Valence bonds for a Heisenberg magnet on a graph of six sites and nine bonds

Site i has spin sᵢ and spin vector Sᵢ (ħ = 1). Enclose the lowest level E₀ of total spin 0, for
  (a) H = S₁·S₂ + S₁·S₃ + 2S₁·S₄ + S₂·S₃ + 2S₂·S₄ + 2S₃·S₄ + S₄·S₅ + S₄·S₆ + S₅·S₆, with all spins 1/2
  (b) H = 2S₁·S₂ + 2S₁·S₃ + S₁·S₄ + 2S₂·S₃ + S₂·S₄ + S₃·S₄ − S₄·S₅ − S₄·S₆ + S₅·S₆, with all spins 1/2
  (c) H = 2S₁·S₂ + 2S₁·S₃ + S₁·S₄ + 2S₂·S₃ + S₂·S₄ + 2S₃·S₄ + S₄·S₅ + S₄·S₆ + 2S₅·S₆, with all spins 1/2
  (d) H = S₁·S₂ + S₁·S₃ + 2S₁·S₄ + S₂·S₃ + 2S₂·S₄ + 2S₃·S₄ + 2S₄·S₅ + 2S₄·S₆ + S₅·S₆, with all spins 1/2

(a) Let (i j) be the singlet ↑ᵢ↓ⱼ − ↓ᵢ↑ⱼ. A basis is a = (1 2)(3 4)(5 6), b = (1 6)(2 3)(4 5), c = (1 2)(3 6)(4 5), d = (1 4)(2 3)(5 6), e = (1 6)(2 5)(3 4). The operator Tᵢⱼ = ½ − 2Sᵢ·Sⱼ is 1 minus the swap, and crossed bonds reduce by (1 3)(2 4) = (1 2)(3 4) + (1 4)(2 3). It turns a, b, c, d, e into
  T₁₂: 2a, −c, 2c, −a, −a
  T₁₃: a + d, b + c, b + c, a + d, −a − b − c − d
  T₁₄: −d, −d, a + b + c + d + e, 2d, a + b + c + d + e
  T₂₃: −d, 2b, −b, 2d, −b
  T₂₄: a + d, b + e, −a − b − d − e, a + d, b + e
  T₃₄: 2a, −e, −a, −a, 2e
  T₄₅: −c, 2b, 2c, −b, −b
  T₄₆: a + c, b + d, a + c, b + d, −a − b − c − d
  T₅₆: 2a, −d, −a, 2d, −a
Here H = 3 + K/2 with K = −T₁₂ − T₁₃ − 2T₁₄ − T₂₃ − 2T₂₄ − 2T₃₄ − T₄₅ − T₄₆ − T₅₆, and
  Ka = −12a
  Kb = −8b + 2d
  Kc = 2a − 8c
  Kd = −12d
  Ke = 2a − 8e

The characteristic polynomial is x⁵ + 48x⁴ + 912x³ + 8576x² + 39936x + 73728 = (x + 8)³(x + 12)². The lowest root is −12. Hence E₀ = −3. The best single pairing, (1 2)(3 4)(5 6), has −3, and is exact.

(b) Here H = 2 + K/2 with K = −2T₁₂ − 2T₁₃ − T₁₄ − 2T₂₃ − T₂₄ − T₃₄ + T₄₅ + T₄₆ − T₅₆, and
  Ka = −10a
  Kb = −4b + 3d
  Kc = 3a − 4c
  Kd = −10d
  Ke = 3a − 4e

The characteristic polynomial is x⁵ + 32x⁴ + 388x³ + 2224x² + 6080x + 6400 = (x + 4)³(x + 10)². The lowest root is −10. Hence E₀ = −3. The best single pairing, (1 4)(2 3)(5 6), has −3, and is exact.

(c) Here H = 7/2 + K/2 with K = −2T₁₂ − 2T₁₃ − T₁₄ − 2T₂₃ − T₂₄ − 2T₃₄ − T₄₅ − T₄₆ − 2T₅₆, and
  Ka = −16a
  Kb = −10b + 2d + e
  Kc = 3a − 10c
  Kd = a − 14d
  Ke = 6a + 4b + 2c + 2d − 6e

The characteristic polynomial is x⁵ + 56x⁴ + 1220x³ + 12864x² + 65184x + 125440 = (x + 10)(x + 14)(x + 16)(x² + 16x + 56). The factor x² + 16x + 56 first vanishes at −8 − 2√2 ≈ −10.83. The lowest root is −16. Hence E₀ = −9/2 = −4.5. The best single pairing, (1 2)(3 4)(5 6), has −9/2, and is exact.

(d) Here H = 7/2 + K/2 with K = −T₁₂ − T₁₃ − 2T₁₄ − T₂₃ − 2T₂₄ − 2T₃₄ − 2T₄₅ − 2T₄₆ − T₅₆, and
  Ka = −13a
  Kb = −11b + d
  Kc = a − 11c
  Kd = −13d
  Ke = 3a + 2b + c + d − 8e

The characteristic polynomial is x⁵ + 56x⁴ + 1246x³ + 13760x² + 75361x + 163592 = (x + 8)(x + 11)²(x + 13)². The lowest root is −13. Hence E₀ = −3. The best single pairing, (1 2)(3 4)(5 6), has −3, and is exact.